A Delsarte–Yudin test of the vectors with 3 nonzero entries ±1 in 4 dimensions as a ground state of exp(−2r)/r on S³

N = 32 classical particles lie on the unit sphere in ℝ⁴, and r is the chord between two. The energy E sums exp(−2r)/r over all 496 pairs, and E₀ is its minimum. The candidate is the vectors in ℝ⁴ with 3 entries ±1 and any others 0, normalized.

Bounds are rounded outwards (lower ones down, upper ones up). Unlike other decimals, differences from a bound (also as percentages) use its printed value, and shares of the slack are rounded so that they add up.

A vector that shares j nonzero positions with a given one, i of them with the opposite sign, can be chosen in C(3, j) C(j, i) C(1, 3 − j) 2^(3 − j) ways, and the inner product is (j − 2i)/3.

Write exp(−2r)/r as f(t), with t = x·y = 1 − r²/2. The zonal polynomials of S³ are P₁ = t, P₂ = (4t² − 1)/3, P₃ = 2t³ − t, P₄ = (16t⁴ − 12t² + 1)/5, P₅ = (16t⁵ − 16t³ + 3t)/3, P₆ = (64t⁶ − 80t⁴ + 24t² − 1)/7, P₇ = 16t⁷ − 24t⁵ + 10t³ − t, … Decimals are calculated from unrounded values, and then rounded.
t | partners n | f | P₂ | P₃ | P₄ | P₅
−1 | 1 | 0.0091578194 | 1 | −1 | 1 | −1
−2/3 | 6 | 0.014214821 | 7/27 | 2/27 | −19/81 | 154/729
−1/3 | 3 | 0.023367691 | −5/27 | 7/27 | −11/405 | −115/729
0 | 12 | 0.041794074 | −1/3 | 0 | 1/5 | 0
1/3 | 3 | 0.086014266 | −5/27 | −7/27 | −11/405 | 115/729
2/3 | 6 | 0.23924656 | 7/27 | −2/27 | −19/81 | −154/729
So E/N = ½ Σ n f = 1.1798004. The candidate's structure factors S_k = 1 + Σ n P_k are S₁ = 0, S₂ = 0, S₃ = 0, S₄ = 64/45, S₅ = 0, S₆ = 32/567, S₇ = 0, so it's a 3-design. Any configuration's S_k are sums of squares, and for h = Σ c_k P_k,
2E/N = 32c₀ − h(1) + Σ n (f − h) + Σ_(k≥1) c_k S_k.
A bound needs h ≤ f and c₁, c₂, … ≥ 0.

In an ideal 6-design, the 31 partners would have Σt = −1, Σt² = 7, Σt³ = −1, Σt⁴ = 3, Σt⁵ = −1, Σt⁶ = 3/2. Radau quadrature puts them at −1 and the roots of 24t³ + 6t² − 9t − 1, that is at −1, −0.7004, −0.1068, 0.5572, with weights 0.4, 6.76, 13.77, 10.06. Let h touch f nearby. The divided differences of f at −1, −5/7, −5/7, −1/7, −1/7, 4/7, 4/7 start, order by order, with 0.0091578194, 0.014527387, 0.013051793, 0.014851444, 0.014440857, 0.034577453, 0.077499441.
Newton's products expand as
t + 1 = 1 + P₁
(t + 1)(t + 5/7) = 27/28 + (12/7) P₁ + (3/4) P₂
(t + 1)(t + 5/7)² = 219/196 + (239/98) P₁ + (51/28) P₂ + (1/2) P₃
(t + 1)(t + 5/7)²(t + 1/7) = 2111/2744 + (711/343) P₁ + (255/112) P₂ + (9/7) P₃ + (5/16) P₄
(t + 1)(t + 5/7)²(t + 1/7)² = 12065/19208 + (70085/38416) P₁ + (12963/5488) P₂ + (179/98) P₃ + (95/112) P₄ + (3/16) P₅
(t + 1)(t + 5/7)²(t + 1/7)²(t − 4/7) = 104515/1075648 + (100299/268912) P₁ + (108099/153664) P₂ + (597/686) P₃ + (2305/3136) P₄ + (45/112) P₅ + (7/64) P₆
So h = 0.093223772 + 0.19504335 P₁ + 0.20591157 P₂ + 0.15659416 P₃ + 0.090804936 P₄ + 0.037621441 P₅ + 0.0084765014 P₆. The slack f − h = (t + 1)(t + 5/7)²(t + 1/7)²(t − 4/7)² f⁽⁷⁾(ξ)/5040 is nonnegative, like every derivative of f. Hence E₀/N ≥ (32c₀ − h(1))/2 ≈ (32 × 0.093223772 − 0.78767573)/2, and
1.0977 ≤ E₀/N ≤ 1.1799.

These bounds differ by 0.0822, which is 11% of the 0.746 saved over random positions. Of the slack, under 0.1% comes from t = −2/3, 0.3% from t = −1/3, 1.9% from t = 0, 3.9% from t = 1/3, 14.9% from t = 2/3, 78.7% from S₄ and 0.3% from S₆. The candidate is not a ground state: numerical descent reaches a verified E/N ≤ 1.1061, which is below the candidate's E/N by 0.0737, or 90% of the gap. So 1.0977 ≤ E₀/N ≤ 1.1061.

Lower degrees give 0.60 (degree 1, contacts at −0.032), 0.81 (degree 2, contacts at −1, 0.2), 1.00 (degree 3, contacts at −0.53, 0.419), 1.06 (degree 4, contacts at −1, −0.333, 0.5) and 1.095 (degree 5, contacts at −0.752, −0.134, 0.553).